A wire network of five cells at flux 1/4 per square

1 2 2 ·
1 3 2 2
3 3 4 5

Equal digits mark the unit squares of one cell, and thin wires follow the cells' outlines. With f = 1/4 flux quanta per square, bound the lowest eigenvalue λ of (−i d/ds − a)², where a is the vector potential along a wire and junctions are Kirchhoff. In a superconductor, λ sets the Little–Parks shift of Tc.

Bounds are rounded outwards (lower ones down, upper ones up). Percentages come from the printed bounds.

From the picture's lower left corner, the junctions are at A(1, 3), B(1, 2), C(0, 1), D(2, 1), E(3, 1), F(4, 1), G(2, 0), H(3, 0). A ring of length P whose flux is δ from an integer costs at least (2πδ/P)². Share out each wire's kinetic energy among rings:

cells enclosed | wires | P | flux | level | share | share×level ≥
1 | AB AC BC | 6 | 1/2 | π²/36 | 1/6 | 0.0456
3 | BC BD CG DG | 8 | 3/4 | π²/256 | 1/3 | 0.0128
5 | EF EH FH | 4 | 1/4 | π²/64 | 1/6 | 0.0257
1, 2 | AC AF BC BD DE EF | 14 | 3/2 | π²/196 | 1/6 | 0.0083
4, 5 | DE DG EF FH GH | 6 | 1/2 | π²/36 | 1/6 | 0.0456
1, 3, 4 | AB AC BD CG DE EH GH | 12 | 3/2 | π²/144 | 1/6 | 0.0114
2, 4, 5 | AB AF BD DG FH GH | 12 | 3/2 | π²/144 | 1/3 | 0.0228
1, 2, 3, 4 | AC AF CG EF EH GH | 14 | 5/2 | π²/196 | 1/3 | 0.0167
1, 2, 3, 5 | AC AF CG DE DG EH FH | 16 | 5/2 | π²/256 | 1/6 | 0.0064

No wire's shares may exceed 1 in all, and each wire collects share×level from every ring through it. The phase θ is for later.

wire | cells beside it | ℓ | θ = 2πf∫x dy | share used | cost per probability
AB | 1, 2 | 1 | −π/2 | 2/3 | 0.0456 + 0.0114 + 0.0228 = 0.0798
AC | 1 | 3 | 0 | 1 | 0.0456 + 0.0083 + 0.0114 + 0.0167 + 0.0064 = 0.0884
AF | 2 | 5 | −7π/2 | 1 | 0.0083 + 0.0228 + 0.0167 + 0.0064 = 0.0542
BC | 1, 3 | 2 | −π/2 | 2/3 | 0.0456 + 0.0128 + 0.0083 = 0.0667
BD | 2, 3 | 2 | −π | 1 | 0.0128 + 0.0083 + 0.0114 + 0.0228 = 0.0553
CG | 3 | 3 | 0 | 1 | 0.0128 + 0.0114 + 0.0167 + 0.0064 = 0.0473
DE | 2, 4 | 1 | 0 | 2/3 | 0.0083 + 0.0456 + 0.0114 + 0.0064 = 0.0717
DG | 3, 4 | 1 | −π | 1 | 0.0128 + 0.0456 + 0.0228 + 0.0064 = 0.0876
EF | 2, 5 | 1 | 0 | 5/6 | 0.0257 + 0.0083 + 0.0456 + 0.0167 = 0.0963
EH | 4, 5 | 1 | −3π/2 | 5/6 | 0.0257 + 0.0114 + 0.0167 + 0.0064 = 0.0602
FH | 5 | 2 | −2π | 5/6 | 0.0257 + 0.0456 + 0.0228 + 0.0064 = 0.1005
GH | 4 | 1 | 0 | 1 | 0.0456 + 0.0114 + 0.0228 + 0.0167 = 0.0965

The cheapest wire bounds the whole, so λ ≥ 0.0473, set by CG. From above, London's trial state has constant modulus. If its phase winds (0, 1, 1, 0, 0) times around the cells, its loop currents 2πj obey Kirchhoff's equations, with lengths as resistances and winding − flux as the source:

6j₁ − j₂ − 2j₃ = −1/2
−j₁ + 10j₂ − 2j₃ − j₄ − j₅ = 1 − 1
−2j₁ − 2j₂ + 8j₃ − j₄ = 1 − 3/4
−j₂ − j₃ + 4j₄ − j₅ = −1/4
−j₂ − j₄ + 4j₅ = −1/4

Thus j ≈ (−0.09229, −0.03064, −0.01156, −0.09663, −0.09432), and Σj×(right side) ≈ 0.09099. Times 4π², over the total length 23, this gives λ ≤ 0.1562. The windings (1, 1, 1, 0, 0) give the next-lowest value, 0.1705.

Solving on each wire gives an exact count. The levels below k² number Σ⌊kℓ/π⌋ plus the negative pivots of the Hermitian matrix with diagonal Σ cot kℓ and off-diagonals −Σexp(iθ)/sin kℓ.

Here every kℓ is below π, so only the pivots count.

k | pivots, A to H | count
0.3516 | 3.10, 2.37, 1.79, 5.57, 6.66, 1.37, 2.63, 0.0094 | 0
0.3517 | 3.10, 2.37, 1.79, 5.57, 6.66, 1.37, 2.63, −0.00045 | 1

The count gives 0.123622 ≤ λ ≤ 0.123693. The rings reach 38% of that upper bound, and London's exceeds it by 26%.

The three methods at this and other fields:

flux f | rings' bound, best shares | λ | London's bound | windings
1/20 | 0.0219 | 0.0364 to 0.0365 | 0.0378 | (0, 0, 0, 0, 0)
1/10 | 0.0366 | 0.0747 to 0.0748 | 0.0874 | (0, 1, 0, 0, 0)
1/5 | 0.0279 | 0.0900 to 0.0901 | 0.103 | (0, 1, 1, 0, 0)
1/4 | 0.0510 | 0.123622 to 0.123693 | 0.157 | (0, 1, 1, 0, 0)
3/10 | 0.0473 | 0.130 to 0.131 | 0.170 | (1, 1, 1, 0, 0)
2/5 | 0.0390 | 0.0878 to 0.0879 | 0.213 | (1, 2, 1, 0, 0)
1/2 | 0.0525 | 0.0744 to 0.0745 | 0.216 | (1, 2, 2, 0, 1)